Ground-state bootstrap of a chain of double wells

On the whole of ℝ³, with ħ = 1, H = ½(p_x² + p_y² + p_z²) + V and
  V = −0.5(x² + y² + z²) + 0.5(x⁴ + y⁴ + z⁴) + (xy + yz).
Bound the ground energy E₀ on both sides.

Bounds, including derived ones, are rounded outwards (lower ones down, upper ones up). Widths and growth factors come from the printed numbers, and keep two significant digits.

Expanded, V = 0.5x⁴ + 0.5y⁴ + 0.5z⁴ − 0.5x² + xy − 0.5y² + yz − 0.5z². The ground state is invariant under (x, y, z) → (−x, −y, −z) and (x, z) → (z, x). The partial derivatives of V are
  V_x = 2x³ − x + y
  V_y = 2y³ + x − y + z
  V_z = 2z³ + y − z
Stationarity, ⟨[H, O]⟩ = 0, gives
  O = xp_x: ⟨p_x²⟩ = 2⟨x⁴⟩ − ⟨x²⟩ + ⟨xy⟩
  O = yp_y: ⟨p_y²⟩ = 2⟨y⁴⟩ + ⟨xy⟩ − ⟨y²⟩ + ⟨yz⟩
  O = xp_y − yp_x: −2⟨x³y⟩ + 2⟨xy³⟩ + ⟨x²⟩ + ⟨xz⟩ − ⟨y²⟩ = 0
  O = yp_z − zp_y: −2⟨y³z⟩ + 2⟨yz³⟩ − ⟨xz⟩ + ⟨y²⟩ − ⟨z²⟩ = 0
So E₀ = ⟨ε⟩, with ε = 1.5x⁴ + 1.5y⁴ + 1.5z⁴ − x² + 2xy − y² + 2yz − z².

Every state has ⟨O†O⟩ ≥ 0, and the ground state also has ⟨O†[H, O]⟩ ≥ 0, as O cannot lower its energy. For O = ∂_x + W, with a polynomial W, these are ⟨P⟩ ≥ 0 and ⟨N⟩ ≥ 0, where
  P = xV_x + W² − W_x, N = ½V_xx − 2WV_x + 0.5|∇W|², and likewise in the other variables.

From below:
  O = ∂_x + x + 0.5y − 0.1z: P₁ = 2x⁴ + 2xy − 0.2xz + 0.25y² − 0.1yz + 0.01z² − 1
  O = ∂_y + 0.5x + 1.1y + 0.5z: P₂ = 2y⁴ + 0.25x² + 2.1xy + 0.5xz + 0.21y² + 2.1yz + 0.25z² − 1.1
  O = ∂_z − 0.1x + 0.5y + z: P₃ = 2z⁴ + 0.01x² − 0.1xy − 0.2xz + 0.25y² + 2yz − 1
  ε − 0.5P₁ − 0.5P₂ − 0.5P₃ = 0.5x⁴ + 0.5y⁴ + 0.5z⁴ − 1.13x² − 0.05xz − 1.355y² − 1.13z² + 1.55
This equals −0.75 + Σ vᵀGv, where the positive pivots of G's Gaussian elimination show that it is a sum of squares:
  v = (z², y², x², 1), G = [0.5, 0, 0, −0.58; 0, 0.5, 0, −0.6775; 0, 0, 0.5, −0.58; −0.58, −0.6775, −0.58, 2.3], pivots ≈ 0.50, 0.50, 0.50, 0.036
  v = (z, x), G = [0.03, −0.025; −0.025, 0.03], pivots ≈ 0.030, 0.0092
Hence E₀ ≥ −0.75.

From above:
  O = ∂_x + 2x + 0.2y: N₄ = −8x⁴ − 0.8x³y + 7x² − 3.6xy − 0.4y² + 1.52
  O = ∂_y + 0.2x + 1.9y + 0.2z: N₅ = −0.8xy³ − 7.6y⁴ − 0.8y³z − 0.4x² − 3.4xy − 0.8xz + 6.8y² − 3.4yz − 0.4z² + 1.345
  O = ∂_z + 0.2y + 2z: N₆ = −0.8yz³ − 8z⁴ − 0.4y² − 3.6yz + 7z² + 1.52
  −ε − 0.23N₄ − 0.23N₅ − 0.23N₆ = 0.34x⁴ + 0.184x³y + 0.184xy³ + 0.248y⁴ + 0.184y³z + 0.184yz³ + 0.34z⁴ − 0.518x² − 0.39xy + 0.184xz − 0.38y² − 0.39yz − 0.518z² − 1.00855
This equals −1.75 + vᵀGv:
  v = (z², yz, y², xz, xy, x², 1), G = [0.34, 0.092, −0.041, 0, 0.02, −0.02, −0.259; 0.092, 0.082, 0.092, −0.02, 0.065, 0.02, −0.195; −0.041, 0.092, 0.248, −0.065, 0.092, −0.041, −0.19; 0, −0.02, −0.065, 0.04, −0.02, 0, 0.092; 0.02, 0.065, 0.092, −0.02, 0.082, 0.092, −0.195; −0.02, 0.02, −0.041, 0, 0.092, 0.34, −0.259; −0.259, −0.195, −0.19, 0.092, −0.195, −0.259, 0.74145], pivots ≈ 0.34, 0.057, 0.057, 0.018, 0.014, 0.029, 0.023
Hence E₀ ≤ 1.75.

Give weight 1 to x, y and z and weight 2 to each momentum. Both conditions, for all O up to a total weight, and stationarity, for products of two such O, form a semidefinite program in the moments. Its least and greatest ⟨H⟩ bound E₀, and its duals are checked exactly. The width between the bounds is relative to the zero-point energy, E₀ − min V ≈ 2.84.

constraints | free moments | lower | upper | width | seconds
⟨V⟩ with position moments only | 13 | −2.0933 | none | — | 0.03
weight 2, without ⟨O†[H, O]⟩ ≥ 0 | 12 | −0.67 | none | — | 0.04
weight 2 (13 operators) | 12 | −0.67 | 1.67 | 0.82 | 0.07
weight 3 (32 operators) | 32 | 0.702 | 1.03 | 0.12 | 0.2
weight 4 (71 operators) | 65 | 0.74646 | 0.818 | 0.025 | 1
weight 5 (140 operators) | 129 | 0.747392 | 0.74795 | 2.0×10⁻⁴ | 9
weight 6 (259 operators) | 225 | 0.74740304 | 0.7474056 | 9.0×10⁻⁷ | 91

Trial states give E₀ ≤ 0.95 (Hartree product) and E₀ ≤ 0.74740338 (24 oscillator states a variable). The bootstrap's upper bound passes the first at weight 4.

With constraints left out at weight 4, each bound's distance from the opposite end of the best interval, [0.74740304, 0.74740338], grows by the factor in brackets:

restriction | lower | upper
momenta appear in no product | 0.683 (×68) | 1.52 (×11)
no product of two momenta | 0.7417 (×6.0) | 0.831 (×1.2)
⟨O†O⟩ only without momenta | 0.21 (×570) | 1.07 (×4.6)
⟨O†[H, O]⟩ ≥ 0 only to weight 3, stationarity kept | 0.702 (×48) | 1.03 (×4.0)
⟨O†O⟩ only to weight 3 | 0.719 (×30) | 0.91 (×2.3)

The same constraints bound other means. The further columns are uncertified.

mean of | certified at weight 4 | a loose optimum at weight 2, without ⟨O†[H, O]⟩ ≥ 0 | Hartree product state
x² | [0.558, 0.614] | 1.11 | 0.58
y² | [0.64, 0.75] | 1.35 | 0.69
xy | [−0.380, −0.285] | −0.89 | −0.26
xz | [0.163, 0.245] | 0.66 | 0.20
x⁴ | [0.74, 0.86] | 1.24 | 0.78
p_x² | [0.645, 0.720] | 0.48 | 0.71

The covariance of x and y is in [−0.380, −0.285], so they are anticorrelated. O = −0.85x + y − 0.85z + 0.04x³ − 0.11x²y + 0.03x²z + 0.03xz² − 0.11yz² + 0.04z³ has zero mean, ⟨O[H, O]⟩ ≤ 0.912 and ⟨O²⟩ ≥ 2.0632, so E₁ − E₀ ≤ 0.443 (diagonalization gives 0.395). The harmonic approximation min V + ½Σω, with min V ≈ −2.093 and ω ≈ 2.16, 2.33, 2.84, gives 1.572, which is provably too high.